Moment hierarchy for the spin-1/2 XXZ model on the line graph of the quartz net, J = (1, 1, 1), Δ = 0.5

Spins 1/2 with Pauli matrices X, Y, Z sit on the infinite line graph of the quartz net (a site on each of its bonds, with two sites joined if those bonds meet). Its 3D cell has six sites (A1 to A6), and A6(1,0,1) is A6 shifted by (1,0,1) cells. Each cell's 18 bonds form three symmetry classes:
class 1, J₁ = 1: A1–A5, A1–A6(1,0,1), A2–A3, A2–A4, A3–A4(0,0,−1), A5–A6(1,0,0) (making chains)
class 2, J₂ = 1: A1–A4, A1–A4(1,1,0), A2–A5, A2–A5(−1,0,0), A3–A6, A3–A6(0,−1,0) (making chains)
class 3, J₃ = 1: A1–A2, A1–A3(1,1,1), A2–A6, A3–A5(−1,0,0), A4–A5, A4–A6(0,−1,1) (making chains)
H = Σ J (XᵢXⱼ + YᵢYⱼ + Δ ZᵢZⱼ) counts each bond once, with Δ = 0.5. Bound the ground-state energy per site, e.

Bounds and proved ranges are rounded outwards (lower ends down, upper ends up). Gaps and percentages come from the printed numbers.

Let t₁, t₂, t₃ be the means of ⟨XX + YY⟩ over each class and z₁, z₂, z₃ those of ⟨ZZ⟩ over each class. Then e = t₁ + t₂ + t₃ + 0.5 z₁ + 0.5 z₂ + 0.5 z₃. Averaged over spin rotations about z, a bond has ⟨XX⟩ = ⟨YY⟩ = t/2. Squares give a first bound. Products are symmetrized, so that anticommuting strings cancel, and a string outside H is bounded by ±1.
Call A1 site 0 and A5, A6(1,0,1), A4, A4(1,1,0), A2, A3(1,1,1) sites 1 to 6, with T₁ = X₀X₁+X₀X₂+Y₀Y₁+Y₀Y₂, T₂ = X₀X₃+X₀X₄+Y₀Y₃+Y₀Y₄, T₃ = X₀X₅+X₀X₆+Y₀Y₅+Y₀Y₆, T₄ = Z₀Z₁+Z₀Z₂, T₅ = Z₀Z₃+Z₀Z₄ and T₆ = Z₀Z₅+Z₀Z₆. For V = 7.44 + T₁ + T₂ + T₃ + 0.61 T₄ + 0.61 T₅ + 0.61 T₆,
  0 ≤ V² = 55.3536 + 14.88 T₁ + 14.88 T₂ + 14.88 T₃ + 9.0768 T₄ + 9.0768 T₅ + 9.0768 T₆ + T₁² + 2T₁T₂ + 2T₁T₃ + 1.22 T₁T₄ + 1.22 T₁T₅ + 1.22 T₁T₆ + T₂² + 2T₂T₃ + 1.22 T₂T₄ + 1.22 T₂T₅ + 1.22 T₂T₆ + T₃² + 1.22 T₃T₄ + 1.22 T₃T₅ + 1.22 T₃T₆ + 0.3721 T₄² + 0.7442 T₄T₅ + 0.7442 T₄T₆ + 0.3721 T₅² + 0.7442 T₅T₆ + 0.3721 T₆².
On average T₁ = 2t₁, T₂ = 2t₂, T₃ = 2t₃, T₄ = 2z₁, T₅ = 2z₂, T₆ = 2z₃, T₁² ≤ 8 − 4z₁, T₁T₂ ≤ 4 + 2t₃, T₁T₃ ≤ 4 + 2t₂, T₁T₄ = −2t₁, T₁T₅ = 0, T₁T₆ = 0, T₂² ≤ 8 − 4z₂, T₂T₃ ≤ 4 + 2t₁, T₂T₄ = 0, T₂T₅ = −2t₂, T₂T₆ = 0, T₃² ≤ 8 − 4z₃, T₃T₄ = 0, T₃T₅ = 0, T₃T₆ = −2t₃, T₄² ≤ 4, T₄T₅ ≤ 2 + 2z₃, T₄T₆ ≤ 2 + 2z₂, T₅² ≤ 4, T₅T₆ ≤ 2 + 2z₁ and T₆² ≤ 4, so 31.32 t₁ + 31.32 t₂ + 31.32 t₃ + 15.642 z₁ + 15.642 z₂ + 15.642 z₃ ≥ −112.284.
Multiplying by 0.03193 gives e ≥ −3.58523 + R, with the remainder R = −0.00005 t₁ − 0.00005 t₂ − 0.00005 t₃ + 0.00056 z₁ + 0.00056 z₂ + 0.00056 z₃ (rounded away from zero). Since t₁ ≤ 2, t₂ ≤ 2, t₃ ≤ 2, z₁ ≥ −1, z₂ ≥ −1 and z₃ ≥ −1, R ≥ −0.00198. So e ≥ −3.5873.

Any state bounds e from above. These repeat a unit along the given cell vectors, perhaps with commuting or disjoint gates on top, so that interval arithmetic can evaluate them on the infinite lattice.
optimized unit | repeated by | e ≤
six unentangled spins | (1,0,0) (0,1,0) (0,0,1) | −1 + 10⁻⁶
six spins with 18 commuting gates exp(−iθSᶻSᶻ), one a bond, in local axes | (1,0,0) (0,1,0) (0,0,1) | −1.4994
one 14-site and one 10-site cluster | (2,2,0) (1,0,1) (0,1,1) | −1.4028
one 14-site and one 10-site cluster joined by five 4-site gates | (1,2,1) (1,2,−1) (1,0,0) | −1.5747

The matrix ⟨P†Q⟩ over any list of operators is positive semidefinite in every state. A ground state averaged over symmetries keeps its energy, so entries can be equated under translations and 12 point operations, and many vanish or coincide by spin symmetries and time reversal. Optimizing over the remaining entries, or moments, is a semidefinite program, whose dual certificate is verified in interval arithmetic. The list is centred on A1, with 1 included, and reach is the sum of an operator's sites' distances from the centre, in bonds. For example, with A1, A5, A4, A2 as sites 0 to 3, the matrix's real part includes
P \ Q | X₀ | X₁ | X₂ | iZ₀Y₂ | iZ₀Y₃
X₀ | 1 | (1/2)t₁ | (1/2)t₂ | (1/2)t₂ | (1/2)t₃
X₁ | (1/2)t₁ | 1 | (1/2)t₃ | 0 | 0
X₂ | (1/2)t₂ | (1/2)t₃ | 1 | −z₂ | 0
iZ₀Y₂ | (1/2)t₂ | 0 | −z₂ | 1 | (1/2)t₁
iZ₀Y₃ | (1/2)t₃ | 0 | 0 | (1/2)t₁ | 1

rung | operators added (how many) | moments | e ≥ | relative gap to −1.5747 | seconds
1 | X, Y, Z to reach 1 (21); H's own bond strings to reach 1 (18) | 18 | −1.9658 | 25% | <0.1
2 | X, Y, Z to reach 2 (75); H's own bond strings to reach 2 (36) | 198 | −1.9658 | 25% | <0.1
3 | other Pauli strings on bonds to reach 2 (72) | 285 | −1.9353 | 23% | 0.1
4 | products of spins two steps apart to reach 2 (243) | 1389 | −1.9287 | 22% | 1
5 | three-spin products to reach 2 (405) | 1389 | −1.9090 | 21% | 2
6 | other Pauli strings on bonds to reach 4 (288) | 3803 | −1.8865 | 20% | 23
Three-spin products live on connected triples.

Starting from rung 5's −1.9090, each group of operators is either dropped or extended by one shell, and the extensions' gains were used to choose rung 6:
operators | e ≥ if dropped | next reach (how many) | moments | e ≥ if extended
X, Y, Z | −1.9090 | not run | – | –
H's own bond strings | −1.9090 | 3 (90) | 2142 | −1.9032
other Pauli strings on bonds | −1.9090 | 3 (180) | 2293 | −1.8868
products of spins two steps apart | −1.9104 | not run | – | –
three-spin products | −1.9287 | not run | – | –
Dropping three-spin products costs most, 0.0197 or 5.9% of that rung's gap. Of the extensions that were run, that of other Pauli strings on bonds gains most, 0.0222 or 6.6% of that rung's gap. Adding other Pauli strings on bonds gained 0.0305 at first, but none of that is lost by dropping them now.

Rung 6 raises the −3.5873 worked out above to −1.8865, with a separate certificate that isn't printed. So −1.8865 ≤ e ≤ −1.5747, which is 0.5747 to 0.8865 below the unentangled state's −1. Minimizing and maximizing a mean under rung 5 and e ≤ −1.5747 bounds it too.
symmetry-averaged mean | rung 6, uncertified | best trial state | proved range
t₁ | −0.515 | −0.177 | −1.363 to 0.897
t₂ | −0.515 | −0.694 | −1.363 to 0.897
t₃ | −0.515 | −0.441 | not run
z₁ | −0.228 | −0.099 | not run
z₂ | −0.228 | −0.251 | not run
z₃ | −0.228 | −0.176 | −0.813 to 0.592
XX on A1–A5(0,0,1) (2 steps) | 0.060 | not run | −0.555 to 0.619
XX on A1–A2(1,0,0) (2 steps) | 0.060 | not run | −0.505 to 0.506
XX on A1–A2(0,0,1) (3 steps) | −0.009 | not run | −0.808 to 0.798
XX on A1–A5(0,1,0) (3 steps) | −0.028 | not run | not run
XX on A1–A4(0,1,0) (4 steps) | 0.063 | not run | not run

At other values of Δ, rung 5 and a state with commuting gates, its repeating unit and angles chosen afresh for each row, give these bounds, beside some of the rung's uncertified means:
Δ | e ≥ | e ≤ | relative gap | z₁ | z₂ | z₃ | XX on A1–A5(0,0,1)
−0.1 | −1.5287 | −1.2671 | 21% | −0.18 | −0.18 | −0.18 | 0.08
0.1 | −1.6434 | −1.3360 | 23% | −0.20 | −0.20 | −0.20 | 0.07
0.3 | −1.7720 | −1.4143 | 25% | −0.22 | −0.22 | −0.22 | 0.07
0.7 | −2.0518 | −1.5897 | 29% | −0.24 | −0.24 | −0.24 | 0.06
0.9 | −2.1992 | −1.6841 | 31% | −0.25 | −0.25 | −0.25 | 0.06
1.3 | −2.5060 | −1.9662 | 27% | −0.26 | −0.26 | −0.26 | 0.06